Proving the ground-state spin of a linear bridge between formally e_g¹ and e_g³ ions as the crystal field varies

The cluster has five orbitals and six electrons, with model parameters in eV:
- ion A: orbitals z² and x²−y² at ε = 0.4, with z² raised by 0.3; U = 4, J = 0.8
- ligand L: orbital z at ε = 0; no interaction
- ion B: orbitals z² and x²−y² at ε = −5; U = 4, J = 0.8
Each atom has Σ εᵢnᵢ + U Σ nᵢ↑nᵢ↓, plus Kanamori's (U − 5J/2)nᵢnⱼ − 2J Sᵢ·Sⱼ + J(c†ᵢ↑c†ᵢ↓cⱼ↓cⱼ↑ + h.c.) for each pair of its orbitals. The hopping −t Σσ (c†ᵢσ cⱼσ + h.c.) has t = 1 for A(z²)–L(z) and B(z²)–L(z).

Let H(λ) be this Hamiltonian with λ eV added to the levels of A(z²) and B(z²). E(S) is the finite model's lowest energy with six electrons and total spin S. Which spin is lowest at each point of 1.5 ≤ λ ≤ 6?

Lower bounds are rounded down, intervals where the spin is proved are rounded inwards, and those that contain a crossing outwards. Percentages come from the printed intervals.

Values on a grid prove nothing in between, but each E is a minimum of functions linear in λ, and so is concave. It therefore lies above the chord through any two lower bounds, between their points, and below the straight line ⟨H(λ)⟩ of any one trial state, whose slope is that state's occupation of the raised orbitals. The lower bounds below come from verified Cholesky factorizations (the numbers of multiplets are 50 for S = 0 and 45 for S = 1; 0.2 s in all), and the lines from the lowest state at each point, rounded upwards.

λ | E(0) ≥ | line above E(0) | E(1) ≥ | line above E(1) | other spins ≥
1.5 | −5.7484 | −7.4398 + 1.1278λ | −5.7673 | −7.4755 + 1.1389λ | −3.1129
2.2 | −4.9690 | −7.3901 + 1.1006λ | −4.9818 | −7.4177 + 1.1073λ | −1.6564
3 | −4.0979 | −7.3329 + 1.0784λ | −4.1066 | −7.3535 + 1.0824λ | −0.0085
4 | −3.0298 | −7.2665 + 1.0593λ | −3.0355 | −7.2812 + 1.0615λ | 2.0354
4.5 | −2.5020 | −7.2362 + 1.0521λ | −2.5068 | −7.2487 + 1.0538λ | 3.0529
4.8 | −2.1870 | −7.2191 + 1.0484λ | −2.1912 | −7.2304 + 1.0499λ | 3.6622
4.9 | −2.0822 | −7.2135 + 1.0473λ | −2.0863 | −7.2245 + 1.0487λ | 3.8652
5 | −1.9775 | −7.208 + 1.0462λ | −1.9815 | −7.2187 + 1.0475λ | 4.0681
5.02 | −1.9648 | −2.6235 + 0.1313λ | −1.9605 | −7.2175 + 1.0473λ | 4.1086
6 | −1.8547 | −2.4316 + 0.0962λ | −0.9392 | −7.1652 + 1.0377λ | 6.0933

The lines above E(1) from λ = 3 and 4 meet at λ ≈ 3.45933, at a height of −3.6091. The nearest rival chord, under E(0), is at −3.6073 there and clears both ends too, so S = 1 on that whole interval. Between λ = 5 and 5.02, the chord under E(0) minus the line −7.2187 + 1.0475λ above E(1) goes from 0.0037 to −0.00455, which gives S = 1 from 5 up to 5.008. Between λ = 5.02 and 5, the chord under E(1) minus the line −2.6235 + 0.1313λ above E(0) goes from 0.003874 to −0.0145, which gives S = 0 from 5.02 down to 5.016. The points were chosen one at a time, each near the middle of a long stretch that was still open. Using every interval's chords and the lines from its two ends, they decide this much:

point added | proved | share of the range left open
1.5 and 6 | S = 1 on (1.5, 1.56); S = 0 on (5.07, 6) | 78%
4 | S = 1 on (1.5, 1.86) and (3.8, 4.01); S = 0 on (5.04, 6) | 66%
3 | S = 1 on (1.5, 1.98) and (2.54, 4.01); S = 0 on (5.04, 6) | 35%
4.5 | S = 1 on (1.5, 1.98) and (2.54, 4.5); S = 0 on (5.04, 6) | 24%
2.2 | S = 1 on (1.5, 4.5); S = 0 on (5.04, 6) | 12%
4.8 | S = 1 on (1.5, 4.8); S = 0 on (5.04, 6) | 5.3%
4.9 | S = 1 on (1.5, 4.9); S = 0 on (5.04, 6) | 3.1%
5 | S = 1 on (1.5, 5.004); S = 0 on (5.033, 6) | 0.64%
5.02 | S = 1 on (1.5, 5.008); S = 0 on (5.016, 6) | 0.18%

The triplet and the singlet cross somewhere in 5.008 ≤ λ ≤ 5.016. At λ = 5.02 their lines' slopes are 1.0473 and 0.1313, so raising λ favours the singlet.